Sturmian bounds for Li₄H₂¹³⁺ as an uneven chain

Nuclei 1–6, of charges 1, 3, 3, 3, 3, 1, are fixed on the z axis at 0, 0.75, 1.5, 2, 2.75 and 3.5. An electron in ℝ³, at distances r₁, …, r₆ from them, has H = −½Δ − 1/r₁ − 3/r₂ − 3/r₃ − 3/r₄ − 3/r₅ − 1/r₆ in atomic units. We enclose its ground energy E.

Bounds are rounded outwards (lower ones down, upper ones up), and the ratios Mv/v up for E's lower bound and down for its upper one. Gaps and percentages of −E come from the printed bounds.

The point group D∞h makes the sites within {1,6}, {2,5} and {3,4} equivalent. The table gives the distances Rᵢⱼ, the potential of the other charges Zⱼ, and ⟨H⟩ (rounded up) in each nucleus's own 1s orbital. Distances, overlaps and matrices are shown rounded, but used unrounded.
site | to 1 | to 2 | to 3 | to 4 | to 5 | to 6 | Σ Zⱼ/Rᵢⱼ | 1s energy
1 | 0 | 0.75 | 1.5 | 2 | 2.75 | 3.5 | 8.88 | −7.46
2 | 0.75 | 0 | 0.75 | 1.25 | 2 | 2.75 | 9.60 | −13.8
3 | 1.5 | 0.75 | 0 | 0.5 | 1.25 | 2 | 13.6 | −17.1
Site 3 gives E ≤ −17.1, and merging all 14 units of charge gives E ≥ −98.

In the inner product of −½Δ + k²/2, k/rᵢ = Σₙ Pᵢₙ/n, where Pᵢₙ projects on the n² Sturmians of shell n about site i (hydrogen orbitals, all with exponent k). So H ≥ −k²/2 exactly when K = Σ ZᵢPᵢₙ/n is at most k (Birman–Schwinger). Past shell N, replacing 1/n by 1/(N+1) raises K and gives a lower bound on E, while replacing it by 0 gives an upper bound. As Σₙ Pᵢₙ = 1, either leaves a finite matrix.

For N = 1, K ≤ 7 + ½Σ ZᵢPᵢ₁, and that sum's nonzero eigenvalues are those of Mᵢⱼ = S(Rᵢⱼ)Zⱼ, with the overlap S(R) = (1+kR)e^(−kR). For a positive v, the top one lies between the least and greatest (Mv)ᵢ/vᵢ (Collatz–Wielandt). At k = 8.7, S(0.5) = 0.069, S(0.75) = 0.011 and the rest are under 0.0005. Here are M, with its columns summed over equivalent sites, and a v:
M | 1,6 | 2,5 | 3,4 | v | Mv/v
1 | 1.000 | 0.033 | <0.001 | 1 | 1.034
2 | 0.011 | 3.000 | 0.034 | 1 | 3.045
3 | <0.001 | 0.034 | 3.207 | 1 | 3.241
So K ≤ 7 + 3.241/2 ≤ 8.7, and E ≥ −37.845.
For the upper bound, K ≥ Σ ZᵢPᵢ₁. At k = 4.3, S(0.5) = 0.367, S(0.75) = 0.168, S(1.25) = 0.030, S(1.5) = 0.012, S(2) = 0.0018 and the rest are under 0.0005. Here are M, with its columns summed over equivalent sites, and a v:
M | 1,6 | 2,5 | 3,4 | v | Mv/v
1 | 1.000 | 0.504 | 0.041 | 0 | –
2 | 0.168 | 3.005 | 0.592 | 2 | 4.486
3 | 0.014 | 0.592 | 4.101 | 5 | 4.337
So K reaches 4.337 ≥ 4.3, and E ≤ −9.245.

More shells, with k tuned, give these bounds in interval arithmetic. Only functions invariant under D∞h are needed, as the ground state is positive.
N | functions | tail 14/(N+1) | lower | upper | gap/(−E) | time
1 | 3 | 7 | −37.1 | −9.4 | 148% | 40 ms
2 | 9 | 14/3 | −24.9 | −12.2 | 68% | 20 ms
3 | 18 | 7/2 | −21.2 | −14.5 | 36% | 20 ms
4 | 30 | 14/5 | −19.8 | −16.1 | 20% | 20 ms
6 | 63 | 2 | −19.0 | −17.8 | 6.4% | 20 ms
8 | 108 | 14/9 | −18.80 | −18.38 | 2.3% | 40 ms
12 | 234 | 14/13 | −18.72 | −18.60 | 0.64% | 0.1 s
16 | 408 | 14/17 | −18.695 | −18.649 | 0.25% | 0.2 s
20 | 630 | 2/3 | −18.687 | −18.662 | 0.13% | 0.5 s
From N = 12 to 20 the gap falls like N^−3.1. The upper bound passes site 3's −17.1 by N = 6. An uncertified Ritz calculation in 330 Gaussians gives −18.678.

A cut only misprices the weight beyond it. Here, uncertified, are the N = 20 trial state's weights ⟨Pᵢₙ⟩ in percent, the Gaussians' ⟨1/rᵢ⟩ = −∂E/∂Zᵢ, and the same derivative of the N = 2 lower bound.
site | n=1 | 2 | 3 | 4 | 5 | 6 | 7 | 8 | 9 | n>9 | ⟨1/rᵢ⟩ | at N=2
1 | <0.1 | 0.1 | 1.0 | 4.0 | 10.4 | 19.1 | 22.4 | 15.9 | 8.8 | 18.3 | 0.587 | 2.02
2 | 2.3 | 6.7 | 19.0 | 28.6 | 21.4 | 9.9 | 4.4 | 2.3 | 1.3 | 4.1 | 1.09 | 2.10
3 | 49.7 | 30.2 | 14.3 | 2.8 | 1.4 | 0.3 | 0.3 | 0.2 | 0.2 | 0.6 | 2.92 | 4.36
So ⟨−½Δ⟩ ≈ −18.68 + 2×0.587 + 6×1.09 + 6×2.92 ≈ 6.6. Cutting only some sites from 20 shells to 2 drops the lower bound from −18.69 to −21.74 for {2,5} (16% of −E), −20.38 for {1,6} (9.1%) and −18.96 for {3,4} (1.4%).

Changing the charge of {1,6}, at N = 20:
charge | E
0.25 | [−17.806, −17.787]
0.5 | [−18.099, −18.079]
0.75 | [−18.393, −18.370]
1 | [−18.687, −18.662]
1.25 | [−18.981, −18.954]
1.5 | [−19.276, −19.246]
E is concave in it, with slope −2⟨1/r₁⟩. So the chords from 1 to 0.25 and 1.5 prove 0.57 ≤ ⟨1/r₁⟩ ≤ 0.614.